The lowest energy per electron in the pair-hopping model on a chain with pentagons, hexagons and five sites per cell

Spin-½ electrons move on an infinite one-dimensional lattice with sites A, B, C, D and E in each cell. Each cell's bonds, with the far end's cell offset in brackets, are of four types:
  α: A–E
  β: B–C, B–C(1)
  γ: C–E, A–C(1)
  δ: D–E, D–A(1)
Coordination numbers are 3 for A and E, 2 for B and D, and 4 for C.

  H = Σ_bonds [−t T_ij − W P_ij] + Σ_sites U d_i,

with T_ij = Σ_σ (c†_iσ c_jσ + h.c.), n_i = n_i↑ + n_i↓, d_i = n_i↑ n_i↓ and P_ij = c†_i↑ c†_i↓ c_j↓ c_j↑ + h.c. Here t = 1, W = −1 and U = −2. What is the least x = x_c for which H + xN ≥ 0 at every electron number N? Then −x_c is the infimum of the energy per electron.

Bounds are rounded outwards (lower ones down, upper ones up), and Lanczos's values of Δ up; a tiny safety margin can shift even round values. Percentages come from the printed bounds.

A lower bound on x_c. A pair of energy Δ shows that x_c ≥ −Δ/2. At wave number k the one-electron levels solve ε⁵ − (7 + 2 cos k)ε³ + (4 cos k)ε² + (8 + 6 cos k − 2 cos 2k)ε − 2 − 4 cos k − 2 cos 2k = 0. Apply c†_A↑ c†_A↓ + 3 c†_C↑ c†_C↓ + c†_E↑ c†_E↓, summed over the cells R with phase exp(ikR) at k = 0, to the empty lattice. Lanczos's recursion from this state has the diagonal elements −8/11, 1025/2574, ≈−0.32054, ≈−0.64303, ≈−0.75481 and squared couplings 1872/121, ≈7.2251, ≈6.7468, ≈6.8343. Numbers marked ≈ are rounded from exact fractions, which the later steps use. Two vectors give Δ ≤ −4.1379, and further ones −4.8942, −5.1948 and −5.3687.
A larger basis has every configuration, up to translation, that H reaches in a few steps from a pair within one site. With 137 of them, the lowest Δ is about −5.688 at k = 0, −5.652 at π/6, −5.547 at π/3, −5.379 at π/2, −5.164 at 2π/3, −4.963 at 5π/6 and −4.900 at π. At k = 0 the proved bounds are:
steps | configurations | x_c is at least
1 | 19 | 2.3828
2 | 47 | 2.5040
3 | 83 | 2.7255
4 | 111 | 2.8004
6 | 163 | 2.8680
9 | 237 | 2.9031
12 | 313 | 2.9177
One electron at k = 0 has energy at most −2.9427, so x_c ≥ 2.9427, which is better.

An upper bound. Spread the terms of one cell of H + xN over equivalent places in a cluster operator h, or in several (I, II, …). The whole is then a positive sum of symmetric copies of these, so if the empty state is lowest in each, it is an exact ground state. The table has the least x for which this was proved, with each type of term's total shared equally and with the shares optimized. In equal sharing, each of several clusters counts once for every symmetric copy that it has per cell. The equivalent sites are A ~ E. Sites are named by position, so B1 is site B of cell 1.
row | sites | bonds | equal weights | optimized | excess over 2.9427 | seconds
(a) | A0 E0; A0 C1; B0 C0; D0 E0 | 1α; 1γ; 1β; 1δ | 3.465 | 2.943 | 0.010% | 0.1
(b) | A0 B0 C1; A0 D0 E0 | 1β 1γ; 1α 1δ | 3.163 | 2.943 | 0.010% | 0.1
(c) | A0 B0 C0 E0; A0 D0 E0 C1 | 1α 1β 1γ; 1α 1γ 1δ | 3.576 | 2.943 | 0.010% | 0.1
(d) | A0 C0 D0 E0; B0 C0 B1 C1 | 1α 1γ 1δ; 3β | 4.124 | 2.943 | 0.010% | 0.1
(e) | A0 B0 D0 E0 C1 | 1α 1β 1γ 1δ | 3.001 | 2.943 | 0.010% | <0.1
(f) | A0 B0 C0 D0 E0 | 1α 1β 1γ 1δ | 3.350 | 2.943 | 0.010% | <0.1
(g) | A0 B0 C0 D0 E0 C1 | 1α 2β 2γ 1δ | 3.014 | 2.943 | 0.010% | 0.1
(h) | D0 A1 B1 C1 D1 E1 C2 | 1α 2β 2γ 2δ | 2.943 | 2.943 | 0.010% | 0.5

Row (a), with sites numbered from 1 as listed, has bonds α 12 in I, γ 12 in II, β 12 in III and δ 12 in IV. At x = 2.95, take
  h on I = −T_12 + P_12 − 1.82(d_1 + d_2)/2 + 2.005(n_1 + n_2)/2.
  h on II = −2 T_12 + 2 P_12 − 1.333 d_1 − 1.164 d_2 + 2.531 n_1 + 1.587 n_2.
  h on III = −2 T_12 + 2 P_12 − 2 d_1 − 0.836 d_2 + 2.95 n_1 + 1.363 n_2.
  h on IV = −2 T_12 + 2 P_12 − 0.847 d_2 − 2 d_1 + 1.364 n_2 + 2.95 n_1.
With 1, 2, … electrons the lowest levels are all positive: about 0.003, 0.05, 1.10, 2.19 on I; 0.004, 0.05, 2.89, 5.74 on II; 0.005, 0.02, 3.04, 5.79 on III; 0.006, 0.01, 3.04, 5.78 on IV. So x_c ≤ 2.95. The table's 2.943 has a separate certificate, not shown, with less rounded coefficients.

Once optimized, all rows tie. Result: 2.9427 ≤ x_c ≤ 2.943. So no larger complex can lie more than 0.0003 per electron below the best of the trial states. The upper bound comes from the separate certificate for row (a).